A donor in a prolate valley

The masses along x, y and z are 1, 1 and 5. In effective atomic units H = ½p_x² + ½p_y² + 0.1p_z² − 1/r. Enclose E, the third level with L_z = m = 0 and odd parity under z → −z, in the 3D continuum.

Bounds are rounded outwards (lower ones down, upper ones up). Gaps and percentages come from the printed numbers.

Lowering every inverse mass to 0.2 leaves a Coulomb level with n = 4, so E ≥ −1/(2·0.2·4²) ≥ −0.15625.

To prove E ≥ ε, show that H − ε has at most two negative eigenvalues. For a share t of the kinetic energy, write H − ε = [t(p² + λ²)/2 − 1/r] + W. The bracket is diagonal in the Sturmians, which are Coulomb functions with the common exponent λ and ⟨1/r⟩ = 1. Its entries are tλn − 1, with n = radial nodes + ℓ + 1, so only the first few are negative. W is a sum of squares ‖Xψ‖². Projecting each Xψ on a few Sturmians can only lower it, and leaves a finite matrix (Bazley–Fox).

Take t = 0.2, λ = 1.05 and ε = −0.11026, so that W = 0.4(p_x² + p_y²) + 0.00001. Drop the last term, which is positive. Let c₁ to c₁₂ be ψ's coefficients on (nℓ) = 2p, 3p, 4p, 4f, 5p, 5f, 6p, 6f, 6h, 7p, 7f, 7h. The bracket is nonnegative on all others, and on these it gives
  −0.58c₁² − 0.37c₂² − 0.16c₃² − 0.16c₄² + 0.05c₅² + 0.05c₆² + 0.26c₇² + 0.26c₈² + 0.26c₉² + 0.47c₁₀² + 0.47c₁₁² + 0.47c₁₂².
Projected on n ≤ 6, the term in p_x² + p_y² adds
  0.3333(c₁ + (12/25)c₂ − (2√10/125)c₃ + 0.9107c₄ − (√5/25)c₅ + (9√5/50)c₆ − (3√35/125)c₇ + (9√10/125)c₈ − (√14/50)c₁₀ + (3√3/50)c₁₁)²
  + 0.4032(c₂ + (7√10/40)c₃ − (√10/40)c₄ − (√5/12)c₅ + (3√5/8)c₆ − (√35/20)c₇ + (3√10/20)c₈ − (√14/24)c₁₀ + (√3/8)c₁₁)²
  + 0.4410(c₃ − (1/7)c₄ + (√2/3)c₅ − (√2/14)c₆ − (√14/7)c₇ + (6/7)c₈ − (√35/21)c₁₀ + (√30/14)c₁₁)²
  + 0.5236(c₄ + (5√2/24)c₆ − (1/6)c₈ + (√35/6)c₉ − (√30/72)c₁₁ + (√105/36)c₁₂)²
  + 0.3920(c₅ − (3/14)c₆ − (√70/14)c₁₀ + (3√15/14)c₁₁)²
  + 0.5000(c₆ − (√15/15)c₁₁ + (√210/15)c₁₂)².
The sum has the diagonal −0.247, 0.110, 0.405, 0.652, 0.557, 0.955, 0.428, 0.707, 0.769, 0.657, 0.866, 0.979. Eliminating c₁₂ down to c₁ gives the pivots 0.979, 0.847, 0.577, 0.747, 0.639, 0.320, 0.612, 0.291, 0.271, −0.0046, 0.139, −0.605. With only two negative pivots, E ≥ −0.11026.

Now every square is projected on n ≤ N + 1 and ℓ ≤ max ℓ + 1. The upper bound is Rayleigh–Ritz's on n ≤ N, with its own λ, and both are checked in interval arithmetic.
N | max ℓ | functions | λ | t | lower | upper | gap/binding | seconds, given λ
4 | 3 | 4 | 1.1 | 0.19 | −0.115 | −0.061 | 0.64 | 0.04
6 | 5 | 9 | 1.1 | 0.16 | −0.098 | −0.0766 | 0.25 | 0.03
8 | 7 | 16 | 1.1 | 0.14 | −0.0890 | −0.0825 | 0.077 | 0.03
11 | 10 | 30 | 1.1 | 0.14 | −0.08555 | −0.08469 | 0.010 | 0.03
15 | 11 | 54 | 1.5 | 0.075 | −0.084975 | −0.084880 | 0.0011 | 0.04
21 | 13 | 98 | 1.5 | 0.075 | −0.0849221 | −0.0849140 | 9.5e-5 | 0.05
29 | 16 | 168 | 2 | 0.042 | −0.08491687 | −0.08491606 | 9.5e-6 | 0.07
41 | 20 | 310 | 2.5 | 0.027 | −0.084916396 | −0.084916363 | 3.9e-7 | 0.2
The binding energy obeys 0.084916363 ≤ −E ≤ 0.084916396, and relative gaps use its lower end. The earlier lower bounds fall short of the best upper one by 84% (heaviest mass) and 30% (the worked projection).

At N = 21 and ε = −0.0849221, W = 0.4625(p_x² + p_y²) + 0.0625p_z² + 0.0005471. Without the term in p_x² + p_y², the bound is −0.25; without p_z², the bound is −0.150.

Keeping only the lowest angular momenta, at N = 21 and the same λ, with t searched afresh:
max ℓ | its weight in ψ at N = 41 (uncertified) | lower | upper
1 | 0.7316 | −0.129 | −0.060
3 | 0.2106 | −0.100 | −0.0773
5 | 0.0491 | −0.0875 | −0.0832
7 | 0.0076 | −0.08530 | −0.08459
9 | 0.0010 | −0.084976 | −0.084861

The best Ritz function's moments (uncertified) are ⟨1/r⟩ ≈ 0.170, ⟨x² + y²⟩ ≈ 30.1, ⟨z²⟩ ≈ 44.1, ⟨p_x² + p_y²⟩ ≈ 0.0686 and ⟨p_z²⟩ ≈ 0.506.

Other levels, bounded the same way:
sector | level | lower | upper | level − E ≥ | ≤
m = 0, even in z | 1 | −0.791140 | −0.791084 | −0.706224 | −0.706167
m = 1, even in z | 1 | −0.161259 | −0.161257 | −0.076343 | −0.076340
m = 1, odd in z | 1 | −0.098212 | −0.098209 | −0.013296 | −0.013292
m = 0, odd in z | 1 | −0.293309 | −0.293294 | −0.208393 | −0.208377

Varying the mass along z:
mass along z | binding at least | at most
1.5 | 0.040340 | 0.040341
3.5 | 0.068451 | 0.068452
5 | 0.084916 | 0.084917
7 | 0.103448 | 0.103456